Bosons with frustrated hopping on the zigzag chain at fixed chemical potential: moment bootstrap

Each site of the infinite zigzag chain (short bonds join i to i + 1, and long bonds i to i + 2) holds any number of bosons, n = b†b. A site has 2 short bonds and 2 long bonds.
H = Σ_short (b_i†b_j + h.c.) + ¼ Σ_long (b_i†b_j + h.c.) + 6 Σ n_i(n_i − 1) − 5 Σ n_i.
Bound e, the lowest energy per site over all particle numbers.

Bounds and proved ranges are rounded outwards (lower ends down, upper ends up). Gaps come from the rounded bounds.

For a first lower bound, dropping (b_i + b_j)†(b_i + b_j) ≥ 0 from every bond leaves 6n(n − 1) − (15/2)n on each site. For n = 0, 1, 2, … this convex function starts 0, −15/2, −3, 27/2, so e ≥ −15/2.

Trial states give the upper bounds −5 from mean-field theory, which has n = 1; −5.22956 from a product of clusters of 4 sites; −5.16205, −5.29763, −5.29813 and −5.29816 from matrix-product states of bond dimension 2, 4, 8 and 12.

The bootstrap works with the moments of a large periodic lattice's ground state, which stays a ground state when averaged over the space group, complex conjugation and the global phase. Let 1 be a neighbour of site 0 across a short bond and 2 be a neighbour across a long bond, and average over the choices. Then
e = −5⟨n⟩ + 6⟨b†²b²⟩ + 2⟨b₀†b₁⟩ + ½⟨b₀†b₂⟩.
Minimizing this under constraints that the ground state obeys gives a lower bound. For any operators O, the matrix ⟨O†O′⟩ is positive (positivity), and ⟨[H, O]⟩ = 0 (stationarity). As no O can lower the energy, the matrix G(O, O′) = ½⟨O†[H, O′] + O′†[H, O]⟩ is positive too (stability). For example,
G(b, b) = 5⟨n⟩ − 12⟨b†²b²⟩ − 2⟨b₀†b₁⟩ − ½⟨b₀†b₂⟩
G(b†, b†) = −5 + 19⟨n⟩ + 12⟨b†²b²⟩ + 2⟨b₀†b₁⟩ + ½⟨b₀†b₂⟩
G(n, n) = −2⟨b₀†b₁⟩ − ½⟨b₀†b₂⟩
G(b², b²) = −2⟨b†²b²⟩ − 24⟨b†³b³⟩ − 4⟨b₀†²b₀b₁⟩ − ⟨b₀†²b₀b₂⟩
G(b†b², b†b²) = −7⟨b†²b²⟩ − 31⟨b†³b³⟩ − 12⟨b†⁴b⁴⟩ − 4⟨b₀†²b₀b₁⟩ − ⟨b₀†²b₀b₂⟩ − 2⟨b₀†³b₀²b₁⟩ − ½⟨b₀†³b₀²b₂⟩
G(b†², b†²) = 4 + 152⟨n⟩ + 146⟨b†²b²⟩ + 24⟨b†³b³⟩ + 8⟨b₀†b₁⟩ + 2⟨b₀†b₂⟩ + 4⟨b₀†²b₀b₁⟩ + ⟨b₀†²b₀b₂⟩
G(b, b†b²) = −7⟨b†²b²⟩ − 12⟨b†³b³⟩ − 2⟨b₀†²b₀b₁⟩ − ½⟨b₀†²b₀b₂⟩

The first rung is positivity for the operators 1, b₀², b₀³, and b, b† and n on site 0 and its 4 neighbours. Later rungs add stationarity and stability, which grow with the moments in use, and these groups of operators with their adjoints (not counting any that the first rung has):
hops (8 operators): b_i†b_j, n_j on bonds at site 0
far (48 operators): b within seven steps
two-step (20 operators): b_i†b_k for two-step paths that contain site 0, other than the hops
cubics (42 operators): b_i, n_i b_i, n_i b_j, b_i†b_j² on the hops' bonds
pairs (17 operators): b_i², b_i b_j there
quartics (25 operators): b_i†²b_i², b_i†²b_i b_j, n_i n_j there
integers: ⟨O†(n₀ − m)(n₀ − m − 1)O′⟩ is positive, for m = 0…3 and O of degree 2 or less
Each dual certificate is checked in interval arithmetic. Its residual is controlled by a priori bounds ⟨b†ᵏbᵏ⟩ ≤ 1.7, 1.1, 0.35, 0.19, … for k = 1, 2, …, which follow from G(bᵏ, bᵏ) ≥ 0.

Each row keeps the earlier constraints. Where there was a choice, the first column shows the gap that each candidate would leave, and the best was taken. Gaps to −5.29816 are relative to the size of the best trial state's hopping energy, which is 0.547.
gap if added | added | moments | largest matrix | e ≥ | gap | seconds (other candidates excluded)
– | first rung | 11 | 6 | −6.51042 | 222% | 0.02
– | stationarity and stability | 17 | 6 | −6.51042 | 222% | 0.03
hops 27%, far 222%, two-step 85%, cubics 22%, pairs 222%, quartics 215%, integers 219% | cubics | 95 | 26 | −5.41690 | 22% | 0.07
hops 7.8%, far 20%, two-step 16%, pairs 20%, quartics 6.8%, integers 4.6% | integers | 132 | 26 | −5.32326 | 4.6% | 0.1
hops 3.5%, far 3.2%, two-step 4.3%, pairs 4.6%, quartics 4.4% | far | 298 | 50 | −5.31540 | 3.2% | 0.4
hops 2.1%, two-step 2.9%, pairs 2.8%, quartics 2.7% | hops | 331 | 50 | −5.30954 | 2.1% | 0.9
two-step 1.6%, pairs 2.1%*, quartics 1.2% | quartics | 1099 | 50 | −5.30447 | 1.2% | 6
two-step 0.27%, pairs 1.1% | two-step | 1191 | 59 | −5.29966 | 0.27% | 6
– | pairs | 1191 | 59 | −5.29954 | 0.25% | 6
The last rung has 175 stationarity equations. Its gap is 10% without stability, 1.6%* without quartics, 1.3% without hops, 1.1% without two-step, 0.49% without cubics, 0.36% without integers, 0.34% without far, 0.33% without stationarity and 0.27% without pairs. An asterisk means that the solver stalled short of the optimum, and the entry is the best that was certified with those constraints or some of them.

Some optimal moments of the first and last rungs follow. They are uncertified, and quantities at an optimum use their unrounded values. Extremizing a moment on the last rung, with the energy held below the best trial state's, proves a range for it. A dash marks a first-rung moment that isn't in e, or a range that wasn't calculated.
moment | first rung | last rung | proved range
⟨n⟩ | 1.0417 | 1.0001 | 0.9990 to 1.0008
⟨b†²b²⟩ | 0.0434 | 0.0418 | 0.0410 to 0.0430
⟨b₀†b₁⟩ | −1.0417 | −0.2763 | −0.2808 to −0.2722
⟨b₀†b₂⟩ | 1.042 | 0.005 | –
⟨n₀n₁⟩ | – | 0.979 | –
⟨b†³b³⟩ | – | 0.0005 | –
At the last optimum, G(b, b†b²)² ≤ G(b, b) G(b†b², b†b²) reads 0.0236² ≤ 5.05 × 0.247. The bounds leave open whether the density is exactly 1. Maximizing e under the same constraints, with no trial state, gives e ≤ −5.17137. In all, −5.29954 ≤ e ≤ −5.29816. Fitted to the last rung's moments, the operator A ≈ b₀ − 0.33n₀b₀ + 0.25 Σ_short b_j + 0.57 Σ_long b_j − 0.15n₀ Σ_short b_j − 0.13n₀ Σ_long b_j + 3.15 Σ_short n_j b_j − 0.65 Σ_long n_j b_j has ⟨A†A⟩ = 0.0086 before rounding, against 1.0 for its first term alone, so its square is a nearly tight constraint.

With stationarity, stability, cubics, integers and far added, at other chemical potentials:
coefficient of Σ n | e ≥ | trial state's e | ⟨n⟩
−2 | −2.312 | −2.298 | 0.973 to 1.006
−8 | −8.331 | −8.298 | 0.997 to 1.051
−11 | −12.12 | −11.81 | 1.19 to 1.73